Which operators carry a lower bound: 5 electrons in 4 orbitals of the isocyanato radical

The isocyanato radical (CNO, SMILES [N]=C=O). Bond lengths in Å: N–C 1.20; C–O 1.16. We keep 5 electrons in 4 localized ROHF/cc-pVDZ orbitals of the doublet, and freeze the other 16. Filled in the mean field: 1 = sp(N), 2 = π(C–O). Half filled: 3 = p(N) − p(O). Empty: 4 = π*(N–C–O).

Let a_p and b_p remove an up and a down electron from orbital p, and E_pq = a_p†a_q + b_p†b_q. Then H = Σ h_pq E_pq + ½ Σ (pq|rs) (E_pq E_rs − δ_qr E_ps) is defined by these rounded integrals, with h_pq = h_qp and (pq|rs) = (qp|rs) = (rs|pq). Any others are set to zero. That can drop small repulsion integrals, apart from their mean field, which we add to h. With that and the rounding, this H is only a model of the active space. Energies are in millihartree.
h11 = −2447, h22 = −2021, h33 = −2175, h44 = −1685, h23 = −126, h24 = 17, h34 = −137
(11|11) = 763, (11|22) = 238, (11|33) = 542, (11|44) = 390, (22|22) = 593, (22|33) = 340, (22|44) = 481, (33|33) = 552, (33|44) = 449, (44|44) = 528
(12|12) = 2, (13|13) = 66, (14|14) = 34, (23|23) = 68, (24|24) = 110, (34|34) = 110
(11|23) = 81, (11|24) = −14, (11|34) = 163, (22|23) = −88, (22|24) = 55, (22|34) = −105, (33|23) = 62, (33|24) = −13, (33|34) = 97, (44|23) = 10, (44|24) = −38, (44|34) = −28
(12|13) = 10, (12|14) = 6, (13|14) = 45, (23|24) = −66, (23|34) = 52, (24|34) = −5

E₀ is the lowest energy of this finite-basis H for N↑ = 3 up and N↓ = 2 down electrons. Write u_p = a_p†a_p and d_p = b_p†b_p for the occupations. ⟨H⟩ is linear in the moments, the expectation values of normal-ordered products, which make up the reduced density matrices (RDMs). As H is real, we can take the state to be real, so that a product and its adjoint have the same moment. Minimizing ⟨H⟩ over all values of the moments that meet a chosen set of necessary conditions is a semidefinite program, and gives a lower bound (the variational 2-RDM method, or bootstrap).

The N-representability conditions that we impose are:
- Sum rules: ⟨(N↑ − 3)X⟩ = ⟨(N↓ − 2)X⟩ = 0, where X is 1, a_p†a_q or b_p†b_q.
- Box bounds: a product of occupations has a moment between 0 and 1, and any other moment is within ±0.5.
- ⟨A†A⟩ ≥ 0 for each single operator A that is a product of one or two creators or annihilators.
- The square O†O has ⟨O†O⟩ ≥ 0 for every real combination O of the operators in a chosen basis, so that their moment matrix ⟨A†B⟩ is positive semidefinite. It has a block for each way of changing N↑ and N↓: a†a (with b†b and 1), a†b, b†a, aa, ba, bb, a†a†, a†b†, b†b†, a, b, a† and b†. Complete blocks give the P (pair), Q (hole pair) and G (particle–hole) conditions.

This H is small enough to diagonalize, so we do that first. To make a trial state, we take the main kets of the exact lowest state, and optimize and round their amplitudes. This trial state, which we don't normalize, gives an upper bound. In its kets, pq creates the singlet pair a_p†b_q† + a_q†b_p†, pp creates a_p†b_p†, and a lone p creates a_p†.
ψ = 200|11 22 3⟩ − 21|11 33 2⟩ + 21|11 34 2⟩ − 20|11 44 3⟩ − 14|11 33 4⟩ + 8|22 33 4⟩ + 7|11 24 3⟩ − 5|22 44 3⟩ + |33 44 2⟩
Its energy is U ≈ −7203.447, and its correlation energy, counted from its first ket, is 26. The orbitals hold 2.00, 1.94, 1.02 and 0.04 electrons. By the gap we mean U minus the lower bound, and by a gain or loss a rise or fall of the lower bound. We also use E₀ to judge our progress and decide when to stop.

We start with all 137 operators in the basis. The bound is then −7203.532, and the gap is 0.085. Adding the T1 and T2 conditions as well, ⟨O†O + OO†⟩ ≥ 0 for every cubic O, would leave 0.085. The question is which of our operators the bound needs, if we let the gap grow to a limit of about 3.5. Choices are made before rounding, and ties or very near ties are broken arbitrarily. Gains, losses and computed bounds follow from the rounded gaps, so a very small gain or loss shows as zero. Moments, matrix entries, weights and other diagnostics are each rounded from unrounded values, so they can disagree in the last digits, or show as zero when small. Numbers are computed in floating point unless they are called proved. Proved bounds are rounded outwards, and the windows between them come from the printed numbers, as do percentages. By the minimizer we mean the optimal moments, taken near their analytic centre if they aren't unique.

Leaving aside the smallest blocks:
block | operators | gap without it | gap with no other block
a†a | 33 | 0.115 | 8.92
a†b | 16 | 0.239 | 672
b†a | 16 | 0.085 | 1706
aa | 6 | 0.085 | 3276
ba | 16 | 0.085 | 1131
bb | 6 | 0.085 | 3215
a†a† | 6 | 0.085 | 3286
a†b† | 16 | 2.777 | 610
b†b† | 6 | 0.085 | 3215

The dual solution is a certificate: it writes ⟨H⟩ as the bound plus nonnegative terms, such as weighted squares. A term's slack is its value in ψ, so the slacks add up to the gap and show where the bound, or ψ, falls short. In a tight certificate, an operator's square can therefore have a large weight only if the operator nearly annihilates ψ. A certificate's split into squares isn't unique, so squares that we quote in different places can come from different splits.

These are some of the certificate's main squares:
weight | operator | slack
719 | a1†b1† + 0.12 a3†b2† + 0.09 a3†b3† + 0.05 a4†b3† + … | 0.006
686 | a2†b2† − 0.21 a3†b2† + 0.15 a4†b2† − 0.15 a2†b3† + … | 0.002
315 | a2†b4 + 0.24 a3†b3 − 0.13 a4†b2 − 0.1 a2†b3 + … | <0.0001
206 | a2†b4† − 0.7 a2†b3† + 0.35 a4†b2† − 0.23 a3†b2† + … | 0.0001
155 | a3†b2† − 0.62 a4†b2† + 0.05 a2†b3† + 0.05 a4†b4† + … | 0.002
105 | b3†b4 + 0.68 a3†a4 − 0.57 d2 + 0.79 + … | 0.022
75 | u3 − 0.89 d2 − 0.58 d4 − 0.61 + … | 0.007
To see why a1†b1† and a4†b3† go together, note that a1†b1†|22 33 4⟩ = −a4†b3†|11 22 3⟩. These kets have amplitudes 8 and 200 in ψ, so they cancel in a1†b1† + 0.04 a4†b3†. Its square averages to 0.00060 in ψ, against 0.0022 for a1†b1† alone.
Since a2†b2† puts an electron into the nearly full π(C–O), it nearly annihilates ψ, and its square averages to only 0.014 there.
Note that a2†b4|11 44 3⟩ = −a4†b2|11 22 3⟩. These kets have amplitudes −20 and 200 in ψ, so they cancel in a2†b4 − 0.1 a4†b2. Its square averages to 0 in ψ, against 0.010 for a2†b4 alone.

We first remove the whole of blocks b†a, aa, ba, bb, a†a†, b†b†, a, b, a† and b†, which leaves a gap of 0.085. We then try removing each operator in turn, and drop u1, a1†a2, a1†a3, a1†a4, a2†a1, a2†a4, a3†a1, a4†a1, d1, b1†b2, b1†b3, b1†b4, b2†b1, b2†b4, b3†b1, b4†b1, a2†b1†, a3†b1† and a3†b3†, which add little. That leaves a gap of 0.086. From here we remove one operator at a time. Removing an operator is like adding an infinite ε to its diagonal entry in the moment matrix. As ε grows, the bound falls at the rate Z, the operator's diagonal entry in the certificate's Gram matrix. But Z shrinks as other operators take over, at first over the range r = −Z/(dZ/dε). So Zr is a rough guide to the loss. It is usually too low, and far too low if the others can't take over fully. One extra solve gives Z and r for every operator, from the interior-point solver's Hessian on the central path at a barrier weight of gap/200. The first time, we try every removal by solving again. After that we try the four with the least Zr, five at random, and those that lost least when last tried. We take the one that loses least, and the tables show it with a random sample of the others that we tried.

Next we remove these, with the gap after each: a2†b4† → 0.091; a3†b4† → 0.094.

With 44 operators left, the gap is 0.094. We try 13 removals, and show 7.
operator | Z | r | Zr | loss
a3†a2 | 24 | 0.00039 | 0.009 | 1.740
u3 | 113 | 0.00022 | 0.025 | 0.080
d3 | 39 | 0.00015 | 0.006 | 0.039
a1†b1† | 625 | 0.00036 | 0.23 | 2.225
a1†b4† | 103 | 0.00040 | 0.041 | 0.069
a2†b3† | 2.4 | 0.0047 | 0.011 | 0.023
a4†b1† | 34 | 0.000051 | 0.002 | 0.639
We remove a2†b3†, which puts a pair into π(C–O) and p(N) − p(O).
The new minimizer has ⟨a1†b1†b2a3⟩ = 0.00434 (0.00402 in ψ; coefficient 20 in ⟨H⟩, counting every term with this moment). For A = a1†b1†, B = a3†b2†, C = a2†b2† and D = a2†b3†,
⟨A†A⟩ = 1 − ⟨u1⟩ − ⟨d1⟩ + ⟨u1d1⟩ = 0.002353
⟨A†B⟩ = ⟨a1†b1†b2a3⟩ = 0.004345, ⟨B†B⟩ = 1 − ⟨u3⟩ − ⟨d2⟩ + ⟨u3d2⟩ = 0.01079
⟨A†C⟩ = ⟨a1†b1†b2a2⟩ = −0.00047, ⟨B†C⟩ = −⟨a2†a3⟩ + ⟨d2a2†a3⟩ = −0.00686, ⟨C†C⟩ = 1 − ⟨u2⟩ − ⟨d2⟩ + ⟨u2d2⟩ = 0.0143
⟨A†D⟩ = ⟨a1†b1†b3a2⟩ = 0.00270, ⟨B†D⟩ = ⟨a2†b3†b2a3⟩ = 0.00359, ⟨C†D⟩ = −⟨b2†b3⟩ + ⟨u2b2†b3⟩ = −0.0024, ⟨D†D⟩ = 1 − ⟨u2⟩ − ⟨d3⟩ + ⟨u2d3⟩ = 0.0107
So O = A − 0.5B − 0.2C − 0.14D has ⟨O†O⟩ = −0.000085, against 0.00011 in ψ.

With 43 operators left, the gap is 0.117. We try 12 removals, and show 9.
operator | Z | r | Zr | loss
u3 | 105 | 0.00039 | 0.041 | 0.097
d3 | 33 | 0.00022 | 0.007 | 0.044
a1†b4 | 523 | 0.0011 | 0.58 | 51.4
a2†b1 | 0.90 | 0.0020 | 0.002 | 16.07
a4†b3 | 59 | 0.00057 | 0.034 | 64.1
a1†b2† | 41 | 0.00022 | 0.009 | 0.161
a1†b3† | 311 | 0.00046 | 0.14 | 0.122
a4†b1† | 42 | 0.000074 | 0.003 | 0.694
a4†b4† | 7.5 | 0.10 | 0.75 | 3.96
We remove d3, which counts the down electrons in p(N) − p(O). That makes the constant matter more: its loss rises from 6.43 to 13.48.

With 42 operators left, the gap is 0.161. We try 13 removals, and show 7.
operator | Z | r | Zr | loss
u3 | 32 | 0.00088 | 0.028 | 0.109
a4†a3 | 0.42 | 0.36 | 0.15 | 0.298
b4†b2 | 0.22 | 0.17 | 0.037 | 0.095
a1†b1 | 46 | 0.00028 | 0.013 | 139.0
a1†b2† | 44 | 0.00030 | 0.013 | 0.368
a1†b4† | 138 | 0.0018 | 0.25 | 0.207
a4†b1† | 53 | 0.000063 | 0.003 | 0.738
We remove b4†b2, which moves an electron from π(C–O) to π*(N–C–O).

With 41 operators left, the gap is 0.256. We try 8 removals, and show 5.
operator | Z | r | Zr | loss
a2†a3 | 20 | 0.0065 | 0.13 | 0.188
a3†a2 | 10 | 0.0020 | 0.020 | 2.89
u3 | 13 | 0.0013 | 0.017 | 0.058
b2†b3 | 49 | 0.022 | 1.1 | 5.04
a1†b2 | 51 | 0.0013 | 0.066 | 0.137
We remove u3, which counts the up electrons in p(N) − p(O). That makes the constant matter more: its loss rises from 13.43 to 157.9.

With 40 operators left, the gap is 0.314. We try 12 removals, and show 8.
operator | Z | r | Zr | loss
u2 | 110 | 0.0086 | 0.95 | 116.6
a2†a3 | 11 | 0.031 | 0.34 | 0.620
a1†b1 | 57 | 0.00037 | 0.021 | 139.0
a1†b2 | 53 | 0.0012 | 0.064 | 0.153
a2†b1 | 0.54 | 0.017 | 0.009 | 16.08
a1†b2† | 69 | 0.00044 | 0.030 | 0.407
a1†b4† | 118 | 0.0018 | 0.21 | 0.213
a4†b1† | 55 | 0.00010 | 0.006 | 0.808
We remove a1†b2, which moves an electron from π(C–O) to sp(N) and flips its spin.
The new minimizer has ⟨b2†b4⟩ = −0.0677 (−0.0705 in ψ; coefficient 34 in ⟨H⟩). For A = a1†b4, B = a1†b2, C = a3†b1 and D = a4†b1,
⟨A†A⟩ = ⟨d4⟩ − ⟨u1d4⟩ = 0.00069
⟨A†B⟩ = ⟨b2†b4⟩ − ⟨u1b2†b4⟩ = 0.00073, ⟨B†B⟩ = ⟨d2⟩ − ⟨u1d2⟩ = 0.0026
⟨A†C⟩ = −⟨a1†b1†b4a3⟩ = 0.0010, ⟨B†C⟩ = −⟨a1†b1†b2a3⟩ = −0.0048, ⟨C†C⟩ = ⟨d1⟩ − ⟨u3d1⟩ = 0.0122
⟨A†D⟩ = −⟨a1†b1†b4a4⟩ = 0.026, ⟨B†D⟩ = −⟨a1†b1†b2a4⟩ = −0.003, ⟨C†D⟩ = −⟨d1a3†a4⟩ = 0.026, ⟨D†D⟩ = ⟨d1⟩ − ⟨u4d1⟩ = 0.97
So O = A − 0.7B − 0.3C − 0.02D has ⟨O†O⟩ = −0.0010, against 0.00037 in ψ.

With 39 operators left, the gap is 0.467. We try 13 removals, and show 8.
operator | Z | r | Zr | loss
a3†a2 | 12 | 0.0027 | 0.032 | 8.60
a3†a4 | 206 | 0.0037 | 0.76 | 46.4
a4†a2 | 0.35 | 0.39 | 0.14 | 0.261
b3†b4 | 146 | 0.0046 | 0.67 | 18.29
a4†b1 | 1.3 | 0.55 | 0.72 | 0.808
a1†b2† | 43 | 0.00059 | 0.025 | 2.60
a1†b3† | 370 | 0.0049 | 1.8 | 0.319
a4†b1† | 50 | 0.00012 | 0.006 | 0.944
We remove a4†a2, which moves an electron from π(C–O) to π*(N–C–O).

With 38 operators left, the gap is 0.728. We try 13 removals, and show 8.
operator | Z | r | Zr | loss
a2†a3 | 13 | 0.025 | 0.33 | 0.668
a4†a3 | 0.48 | 0.45 | 0.22 | 0.386
u4 | 79 | 0.032 | 2.5 | 57.5
b4†b3 | 17 | 0.052 | 0.88 | 2.89
a4†b1 | 1.3 | 0.52 | 0.68 | 0.785
a1†b1† | 521 | 0.0032 | 1.7 | 20.41
a1†b3† | 358 | 0.0041 | 1.5 | 0.342
a4†b1† | 47 | 0.00021 | 0.010 | 0.916
We remove a1†b3†, which puts a pair into sp(N) and p(N) − p(O).
The new minimizer has ⟨b2†b3⟩ = 0.116 (0.103 in ψ; coefficient −252 in ⟨H⟩) and ⟨d3⟩ = 0.044 (0.027 in ψ). For A = a1†b3† and B = a1†b2†,
⟨A†A⟩ = 1 − ⟨u1⟩ − ⟨d3⟩ + ⟨u1d3⟩ = 0
⟨A†B⟩ = −⟨b2†b3⟩ + ⟨u1b2†b3⟩ = −0.0032, ⟨B†B⟩ = 1 − ⟨u1⟩ − ⟨d2⟩ + ⟨u1d2⟩ = 0.0012
So O = A + 0.8B has ⟨O†O⟩ = −0.0044, against 0.00042 in ψ.

With 37 operators left, the gap is 1.070. We try 12 removals, and show 8.
operator | Z | r | Zr | loss
a2†a3 | 13 | 0.026 | 0.34 | 2.20
a4†a3 | 0.60 | 0.60 | 0.36 | 0.642
a1†b1 | 174 | 0.00016 | 0.028 | 184.0
a1†b4 | 402 | 0.010 | 4.0 | 51.5
a2†b1 | 1.0 | 0.019 | 0.019 | 16.08
a3†b4 | 411 | 0.013 | 5.3 | 117.8
a4†b1 | 0.56 | 0.38 | 0.21 | 0.533
a4†b1† | 54 | 0.00035 | 0.019 | 0.755
We remove a4†b1, which moves an electron from sp(N) to π*(N–C–O) and flips its spin.
The new minimizer has ⟨u1d3⟩ = 0.035 (0.026 in ψ) and ⟨a1†b1†b3a3⟩ = −0.007 (0.000 in ψ; coefficient 132 in ⟨H⟩). For A = a1†b4, B = a1†b3, C = a3†b1 and D = a4†b1,
⟨A†A⟩ = ⟨d4⟩ − ⟨u1d4⟩ = 0.0004
⟨A†B⟩ = ⟨b3†b4⟩ − ⟨u1b3†b4⟩ = 0.0012, ⟨B†B⟩ = ⟨d3⟩ − ⟨u1d3⟩ = 0.0038
⟨A†C⟩ = −⟨a1†b1†b4a3⟩ = 0.0023, ⟨B†C⟩ = −⟨a1†b1†b3a3⟩ = 0.0073, ⟨C†C⟩ = ⟨d1⟩ − ⟨u3d1⟩ = 0.014
⟨A†D⟩ = −⟨a1†b1†b4a4⟩ = 0.038, ⟨B†D⟩ = −⟨a1†b1†b3a4⟩ = 0.047, ⟨C†D⟩ = −⟨d1a3†a4⟩ = 0.027, ⟨D†D⟩ = ⟨d1⟩ − ⟨u4d1⟩ = 0.97
So O = A + 0.8B − 0.4C − 0.07D has ⟨O†O⟩ = −0.0038, against 0.0020 in ψ.

With 36 operators left, the gap is 1.603. We try 12 removals, and show 8.
operator | Z | r | Zr | loss
a4†a3 | 0.79 | 0.61 | 0.48 | 0.829
b2†b3 | 51 | 0.15 | 7.7 | 40.3
b3†b2 | 2.2 | 0.85 | 1.9 | 2.80
a1†b1 | 213 | 0.00015 | 0.032 | 184.0
a2†b3 | 132 | 0.058 | 7.7 | 23.87
a4†b4 | 315 | 0.013 | 4.1 | 146.9
a4†b1† | 49 | 0.00042 | 0.021 | 0.625
a4†b4† | 9.3 | 1.3 | 12 | 40.3
We remove a4†b1†, which puts a pair into sp(N) and π*(N–C–O).
The new minimizer has ⟨a1†b2†b1a4⟩ = −0.037 (0.00 in ψ; coefficient 12 in ⟨H⟩), ⟨u1⟩ = 0.995, ⟨u4⟩ = 0.038, ⟨d1⟩ = 0.995, ⟨d2⟩ = 0.945, ⟨u1d2⟩ = 0.942 and ⟨u4d1⟩ = 0.033. For O = a1†b2† + a4†b1†,
⟨O†O⟩ = [1 − ⟨u1⟩ − ⟨d2⟩ + ⟨u1d2⟩] + [1 − ⟨u4⟩ − ⟨d1⟩ + ⟨u4d1⟩] + 2⟨a1†b2†b1a4⟩ = 0.002 + 0.000 − 0.074 = −0.072, against less than 0.0001 in ψ.

With 35 operators left, the gap is 2.228. We try 10 removals, and show 5.
operator | Z | r | Zr | loss
a3†a2 | 16 | 0.014 | 0.22 | 8.40
a4†a3 | 0.90 | 0.60 | 0.54 | 0.88
a2†b1 | 1.8 | 0.026 | 0.047 | 16.08
a4†b3 | 87 | 0.064 | 5.6 | 184.1
a1†b2† | 28 | 0.0056 | 0.16 | 2.17
We remove a4†a3, which moves an electron from p(N) − p(O) to π*(N–C–O).

Every removal that we try now would take the gap past our limit, so we stop. A check of all the removals shows that the cheapest, of a2†a3, would raise it to 6.08. We end with these 34 operators, for which the bound is −7206.56 and the gap is 3.11:
Block a†a: 1, u2, a2†a3, a3†a2, a3†a4, u4, d2, b2†b3, b3†b2, b3†b4, b4†b3, d4
Block a†b: all but a1†b2 and a4†b1
Block a†b†: a1†b1†, a1†b2†, a1†b4†, a2†b2†, a3†b2†, a4†b2†, a4†b3†, a4†b4†

Losses don't add. Two operators that can stand in for each other lose more together than the sum, and two that need each other lose less. We try a random 40 of the 406 pairs that share an orbital or a block. These are the three that lose most relative to the sum, the two that lose least, and three more at random:
A | B | without A | without B | without both
u2 | a3†a4 | 163.9 | 227.0 | 240.9
u2 | a3†b2† | 163.9 | 20.84 | 182.1
d2 | a3†b2† | 166.6 | 20.84 | 358
b3†b2 | a2†b3 | 5.58 | 25.70 | 47.0
b3†b4 | b4†b3 | 35.0 | 3.59 | 203.0
a1†b1 | a1†b1† | 223.3 | 93.5 | 317
a1†b4 | a2†b4 | 51.1 | 181.7 | 233.9
a1†b1† | a4†b3† | 93.5 | 52.0 | 102.4

The sum-of-squares certificate for the conditions that we chose, rounded to rational numbers and verified in exact arithmetic, proves E₀ ≥ −7206.56. These are some of its main squares:
weight | operator | slack
858 | a1†b1† + 0.05 a4†b3† + 0.04 a4†b4† + … | 0.28
840 | a2†b2† − 0.12 a3†b2† + 0.11 a4†b2† + 0.09 a4†b4† + … | 0.03
575 | a2†b2 − 0.19 a4†b4 − 0.16 a2†b4 + 0.14 a2†b3 + … | 0.01
297 | a2†b4 + 0.26 a2†b3 + 0.24 a3†b2 − 0.09 a4†b2 + … | 0.0002
196 | a3†a4 + 0.89 b3†b4 − 0.8 u2 + 1.46 + … | 1.10
136 | a3†b2† − 0.94 a4†b2† + 0.06 a4†b4† + … | 0.01
Since a1†b1† puts an electron into the nearly full sp(N), it nearly annihilates ψ, and its square averages to only 0.0022 there.

With the trial state, we have proved −7206.56 ≤ E₀ ≤ −7203.44, a window of 3.12, or 12% of ψ's correlation energy. Our earlier diagonalization gave E₀ ≈ −7203.53, so the lower bound is off by 3.03 and the upper by 0.09.